Is there a gap in a chain of 4 species with biased exchange?

Each site of an infinite chain has the states |0⟩, |1⟩, |2⟩, |3⟩, and H = Σhᵢ, where hᵢ acts on 2 consecutive sites as P₁ + 2P₂ + P₃ + 2P₄ + 2P₅ + P₆, with orthogonal projectors on
P₁: |01⟩ − 3|10⟩
P₂: |02⟩ − 4|20⟩
P₃: |03⟩ − 2|30⟩
P₄: |12⟩ − 2|21⟩
P₅: |13⟩ − 2|31⟩
P₆: |23⟩ − 3|32⟩
Bound Δ, the infimum of the positive spectrum over all finite defects and domain walls between zero-energy states.

All bounds are rounded outwards (lower ones down, upper ones up). The percentage after “at least” comes from the printed bounds, and is rounded down.

The moves conserve the counts N(1), N(2) and N(3). Up to period 3, the repeating patterns on which no term acts are 0, 1, 2 and 3.

Upper bounds. H maps a finite defect in such patterns only to other shapes and positions of it, and any positive level among these is at least Δ (z is the Bloch phase per step, tried at ±1). A search of hundreds of defects for low levels gave these examples:
- …000 2 000… only hops, in steps of 1. On it 17H = 34 − 8z − 8z⁻¹. At z = 1 this is 18/17.
- …000 1 000… only hops, in steps of 1. On it 10H = 10 − 3z − 3z⁻¹. At z = 1 this is 2/5.
- …000 3 000… only hops, in steps of 1. On it 5H = 5 − 2z − 2z⁻¹. At z = 1 this is 1/5.

On 3 sites, h₁+h₂ splits the strings on which it acts into connected classes. Those with the lowest nonzero levels are:
001 010 100 (and 3 more with this spectrum): [[1,−3,0], [−3,10,−3], [0,−3,9]]/10, eigenvalues 0, 7/10, 13/10
003 030 300 (and 1 more with this spectrum): [[1,−2,0], [−2,5,−2], [0,−2,4]]/5, eigenvalues 0, 3/5, 7/5
013 031 103 130 301 310: [[5,−8,−3,0,0,0], [−8,18,0,0,−4,0], [−3,0,11,−4,0,0], [0,0,−4,12,0,−8], [0,−4,0,0,9,−3], [0,0,0,−8,−3,25]]/10, characteristic polynomial x(1250x⁵ − 10000x⁴ + 29525x³ − 39800x² + 24417x − 5502), eigenvalues 0, 0.602, 0.779, 1.40, 2.28, …
023 032 203 230 302 320: [[37,−51,−80,0,0,0], [−51,187,0,0,−68,0], [−80,0,354,−68,0,0], [0,0,−68,153,0,−51], [0,−68,0,0,156,−80], [0,0,0,−51,−80,473]]/170, eigenvalues 0, 0.583, 0.757, 1.42, 2.30, …
123 132 213 231 312 321: [[5,−3,−8,0,0,0], [−3,13,0,0,−8,0], [−8,0,20,−8,0,0], [0,0,−8,17,0,−3], [0,−8,0,0,20,−8], [0,0,0,−3,−8,25]]/10, characteristic polynomial x(5x − 6)(x − 2)(5x − 14)(25x² − 100x + 59), eigenvalues 0, (10 − √41)/5, 6/5, 2, 14/5, …

Lower bounds. Let εₘ be the least nonzero level of m consecutive terms with open ends. Terms more than 1 apart commute, so their products are ≥ 0, and ‖h‖ ≤ 2. Squaring the block and adding its translates, as Knabe did, then gives Δ ≥ (mεₘ − 2)/(m − 1), which no length below makes positive. Gosset and Mozgunov's weights j(m + 1 − j) on the terms give (35/32)(ε₅ − 2/7) at m = 5. A semidefinite program also finds a γ for which H² − γH splits into positive m-term pieces and positive distant products, so Δ ≥ γ.
m | largest matrix | εₘ ≥ | in the class of | Gosset–Mozgunov | unknowns in the program | γ | seconds
2 | 6 | 0.5832 | 023 | none | 6 | 0.199999 | 0.05
3 | 24 | 0.4215 | 0023 | none | – | not run | 0.03
4 | 60 | 0.3442 | 00023 | none | – | not run | 0.07
5 | 180 | 0.3014 | 000023 | 0.0171 | – | not run | 0.3

A short certificate, checked exactly, is M = {h₁,h₂} + ΣᵢΣ_P aᵢ(P) g(P) Pᵢ ≥ 0, where h = Σg(P) P:
projector | g | a₁, a₂ | g − Σa
P₁ | 1 | 1/2, 3/10 | 1/5
P₂ | 2 | 3/2, 3/10 | 1/5
P₃ | 1 | 2/5, 2/5 | 1/5
P₄ | 2 | 1, 4/5 | 1/5
P₅ | 2 | 2/3, 17/15 | 1/5
P₆ | 1 | 1/4, 11/20 | 1/5
The anticommutators have total weight 1 at distance 1, as in H², and farther terms commute and have products ≥ 0. So the translates of M add up to at most H² − (1/5)H, and Δ ≥ 1/5. On the tightest classes of connected states on which a term acts, M is
003 030 300 (and 1 more with this spectrum): [[2,−6,4], [−6,18,−12], [4,−12,8]]/25, eigenvalues 0 (×2), 28/25
012 021 102 120 201 210: [[765,−1384,−519,240,640,0], [−1384,3116,408,0,−2560,240], [−519,408,1185,−1280,0,640], [240,0,−1280,4200,408,−5144], [640,−2560,0,408,5491,−1929], [0,240,640,−5144,−1929,8075]]/1700, eigenvalues 0, 0.0452, 0.564, 1.47, 4.07, …
013 031 103 130 301 310: [[175,−344,−99,36,96,0], [−344,760,72,0,−252,36], [−99,72,267,−204,0,96], [36,0,−204,368,72,−568], [96,−252,0,72,153,−243], [0,36,96,−568,−243,1265]]/300, eigenvalues 0, 0.0155, 0.0643, 1.18, 3.30, …
023 032 203 230 302 320: [[867,−885,−2880,640,408,0], [−885,3179,480,0,−1928,640], [−2880,480,12432,−3240,0,408], [640,0,−3240,1717,480,−2991], [408,−1928,0,480,1848,−3200], [0,640,408,−2991,−3200,14205]]/3400, eigenvalues 0, 0.0242, 0.0716, 1.26, 3.93, …
123 132 213 231 312 321: [[321,−243,−720,384,144,0], [−243,889,144,0,−944,384], [−720,144,2000,−1360,0,144], [384,0,−1360,1295,144,−621], [144,−944,0,144,1600,−1584], [0,384,144,−621,−1584,2631]]/600, eigenvalues 0, 0.0142, 0.276, 2.03, 5.10, …
223 232 322 (and 1 more with this spectrum): [[11,−39,18], [−39,140,−69], [18,−69,45]]/200, characteristic polynomial x(40000x² − 39200x + 1729), eigenvalues 0, 0.0463, 0.934

The certificate meets the last defect's level, so Δ = 1/5 exactly. The level ε₅ exceeds Δ by at least 50%.